23 particles with the Coulomb repulsion 1/r in a periodic 2D cell

23 identical classical particles lie in a periodic cell of area 23, which is a rhombus with cos γ = 1/4. They and their images interact by v(r) = 1/r, in a uniform neutralizing background. Enclose e₀, the least value of the energy per particle e.

Bounds, including those on the frustration, are rounded outwards (lower ones down, upper ones up) after allowing for numerical error, which can move even a round value. Gaps come from the printed bounds.

The edges are 4.874, 4.874, and the wave exp(2πik·x) with indices (n₁ n₂) has k² = q/44.539, where q = 2n₁² + 2n₂² − n₁n₂. Take Ewald's split v = s + w with s = erfc(√π r)/r, and let a hat denote the Fourier transform. Then e = b + ½ Σ s(r) + ½ Σ m ŵ(k). The first sum is over a particle's partners and images, averaged over particles, and the second over k ≠ 0, with m = |Σ exp(2πik·x)|²/529. The constant is b = [−ŝ(0) − w(0)]/2 = −2. Both sums are nonnegative, so e₀ ≥ −2.0001.

A Bravais lattice fits if its reciprocal basis has integer indices with determinant ±23. The best found are:
basis | q | first three r (partners) | ½ Σ s | ½ Σ m ŵ | e, at most
(1 5) (5 2) | 47, 48 | 1.027 (2), 1.038 (2), 1.18 (2) | 0.02133 | 0.02133 | −1.95734
(3 4) (5 −1) | 38, 57 | 0.924 (2), 1.131 (2), 1.236 (2) | 0.02794 | 0.02794 | −1.9441
(4 −1) (3 5) | 38, 53 | 0.924 (2), 1.091 (2), 1.34 (2) | 0.02871 | 0.02871 | −1.9425
(3 −2) (4 5) | 32, 62 | 0.848 (2), 1.18 (2), 1.445 (2) | 0.0427 | 0.0427 | −1.9146
None of 304 numerical descents beats the first.

Following Delsarte and Yudin, move a function g(x) = Σ g_k cos(2πk·x)/23 from the first sum to the second. Both stay nonnegative if g lies below s summed over images and g_k ≥ −ŵ(k), and the bound rises by [g₀ − g(0)]/2. Linear programs find g, and Taylor bounds on boxes prove the inequality. Gaps are relative to the 0.0427 between b and the upper bound. Unused waves have g_k = 0, so their ½ Σ m ŵ is dropped, which is listed for the best trial on the same scale. The relaxed (dual) optimum can give an unused wave an impossible m ≤ −0.002, and the first with k² < 5.5 is named.
q up to | waves | lower bound | gap | dropped | violated | seconds
12 | 22 | −1.9949 | 88% | 50% | m(3 1) = −0.16 | 0.1
27 | 42 | −1.9840 | 62% | 50% | m(4 1) = −0.63 | 0.2
48 | 82 | −1.9767 | 45% | 6.2% | m(6 2) = −0.010 | 0.4
98 | 162 | −1.96005 | 6.3% | under 0.1% | m(5 −4) = −0.20 | 0.5
147 | 232 | −1.95965 | 5.4% | under 0.1% | m(9 2) = −0.25 | 0.8
218 | 356 | −1.95962 | 5.3% | under 0.1% | m(11 3) = −0.037 | 0.8
So −1.95962 ≤ e₀ ≤ −1.95734.

Some waves of the best certificate, with m averaged over those related by symmetry (uncertified; 0 means zero within the solvers' tolerance):
indices | number | q | k | ŵ | ŵ + g_k | m, relaxed | m, trial
(1 0) | 4 | 2 | 0.212 | 2.81 | 2.85 | 0 | 0
(1 1) | 2 | 3 | 0.260 | 1.99 | 2.02 | 0 | 0
(1 −1) | 2 | 5 | 0.335 | 1.20 | 1.22 | 0 | 0
(4 1) | 4 | 30 | 0.821 | 0.0483 | 0.0298 | 0 | 0
(3 −2) | 4 | 32 | 0.848 | 0.0397 | 0.0209 | 0 | 0
(4 0) | 4 | 32 | 0.848 | 0.0397 | 0.0205 | 0 | 0
(4 2) | 4 | 32 | 0.848 | 0.0397 | 0.0216 | 0 | 0
(4 −1) | 4 | 38 | 0.924 | 0.0223 | 0.00608 | 0 | 0
(4 3) | 4 | 38 | 0.924 | 0.0223 | 0.00697 | 0 | 0
(3 −3) | 2 | 45 | 1.005 | 0.0117 | 0 | 0.021 | 0
(5 1) | 4 | 47 | 1.027 | 0.00976 | 0 | 0.12 | 0.50
(4 −2) | 4 | 48 | 1.038 | 0.00892 | 0 | 0.20 | 0
(4 4) | 2 | 48 | 1.038 | 0.00892 | 0 | 0.35 | 0
(5 2) | 4 | 48 | 1.038 | 0.00892 | 0 | 0.060 | 0.50
(5 0) | 4 | 50 | 1.060 | 0.00747 | 0 | 0.26 | 0
(5 3) | 4 | 53 | 1.091 | 0.00573 | 0 | 0.24 | 0
(5 −1) | 4 | 57 | 1.131 | 0.00404 | 0 | 0.35 | 0
(4 −3) | 4 | 62 | 1.180 | 0.00263 | 0 | 0.047 | 0.50
(5 4) | 4 | 62 | 1.180 | 0.00263 | 0 | 0.069 | 0
(5 −2) | 4 | 68 | 1.236 | 0.00158 | 0.00080 | 0 | 0
(7 6) | 4 | 128 | 1.695 | 1.26×10⁻⁵ | 0.00041 | 0 | 0.50
Over all waves, and from unrounded values, the trial's ½ Σ (ŵ + g_k) m is 21% of the gap, with 18% from (7 6), and its pairs' s − g is the rest.

The infinite triangular crystal has e = −1.960516. This cell provably frustrates it, by between 0.00089 and 0.0032 per particle.